Quantum free energy of a double well coupled to two oscillators at T = 1

With ħ and Boltzmann's constant 1, H = (p_x² + p_y² + p_z²)/2 + V on the whole of space, and V = −(1/2)x² + (−(1/2)x + z)² + (1/2)(−(1/4)x + y)² + x⁴. Bound F = −T ln Z, where Z = tr e^(−H/T).

Bounds are rounded outwards (lower ones down, upper ones up), and the gaps between them come from the printed numbers, unless stated otherwise.

Expanded, V = x⁴ − (7/32)x² − (1/4)xy − xz + (1/2)y² + z².

Take a Gaussian state centred at 0 with covariances [3/8, 1/16, 1/8; 1/16, 9/8, 1/16; 1/8, 1/16, 5/8] in position and [4/3, 0, 0; 0, 1, 0; 0, 0, 7/6] in momentum. By Wick, ⟨x⁴⟩ = 27/64, ⟨x²⟩ = 3/8, ⟨xy⟩ = 1/16, ⟨xz⟩ = 1/8, ⟨y²⟩ = 9/8 and ⟨z²⟩ = 5/8, so ⟨H⟩ = 7/4 + 27/64 − 21/256 − 1/64 − 1/8 + 9/16 + 5/8 = 803/256. The covariances' product has eigenvalues (n + ½)² = 0.4194, 0.7831, 1.1516, and those Bose occupations give the entropy S = Σ[(n + 1)ln(n + 1) − n ln n] ≈ 2.2907. Any state has ⟨H⟩ − TS ≥ F (Gibbs–Bogoliubov), so F ≤ 0.8461.

Oscillator states |n,m,l⟩ of frequencies 2, 1 and 3/2 have ⟨H⟩ = (3/8)n² + (81/64)n + m + (17/12)l + 707/384, whose lowest values are 1.841, 2.841, 3.258, 3.482, 3.841, 4.258, 4.482. By Peierls's inequality their Boltzmann factors sum to at most Z, so all those with n, m, l ≤ 9 together give F ≤ 0.9122.

From below, V = (107/96)x² − (1/4)xy − xz + (1/2)y² + z² − 4/9 + P with P = (x² − 2/3)² ≥ 0. Dropping P lowers every level, and leaves a harmonic well with floor −4/9, Hessian [107/48, −1/4, −1; −1/4, 1, 0; −1, 0, 2] and ω² = 0.868796, 1.222855, 3.137515. The floor plus Σ T ln(2 sinh(ω/2T)), about −0.444444 − 0.034382 + 0.151037 + 0.699188, gives F ≥ 0.3713.

Another split, picked for its gap in a larger basis, is V = (89/32)x² − (1/4)xy − xz + (1/2)y² + z² − 9/4 + P with P = (x² − 3/2)². Now keep P, and let Π project on the harmonic well's states of few quanta. The levels of ΠHΠ bound F from above. Replacing P by the smaller PΠ(ΠPΠ)⁻¹ΠP (Bazley–Fox) bounds it from below, and changes only finitely many harmonic levels, so the rest sum exactly. Gaps are relative to the estimated mean energy above V's minimum, Δ ≈ 3.21.
quanta | states | F ≥ | F ≤ | gap/Δ | time
1 | 4 | 0.105 | 1.238 | 35% | 0.01 s
2 | 10 | 0.436 | 0.979 | 17% | 0.01 s
3 | 20 | 0.626 | 0.871 | 7.6% | 0.02 s
4 | 35 | 0.717 | 0.824 | 3.3% | 0.04 s
6 | 84 | 0.772 | 0.792 | 0.62% | 0.1 s
8 | 165 | 0.7818 | 0.7851 | 0.10% | 0.3 s
11 | 364 | 0.78333 | 0.78357 | 0.0075% | 2 s
14 | 680 | 0.783424 | 0.783441 | 0.00053% | 6 s
With 20 states the first levels lie in [1.767, 1.777], [2.73, 2.75], [2.93, 2.96], [3.62, 3.66], [3.68, 3.79], [3.91, 4.02], [4.07, 4.24]. With the first split, 84 states would leave an unrounded gap of 1.2% of Δ. That split's harmonic bound beats the first row's lower bound.

These are the bounds on F over a range of temperatures, with each simple method's parameters chosen anew.
T | harmonic: F ≥ | 680 states | Gaussian: F ≤ | Peierls: F ≤
2 | −3.198 | [−2.545, −2.533] | −2.406 | −2.312
1 | 0.371 | [0.783, 0.784] | 0.847 | 0.913
1/2 | 1.324 | [1.630, 1.631] | 1.662 | 1.713
1/4 | 1.500 | [1.761, 1.762] | 1.787 | 1.824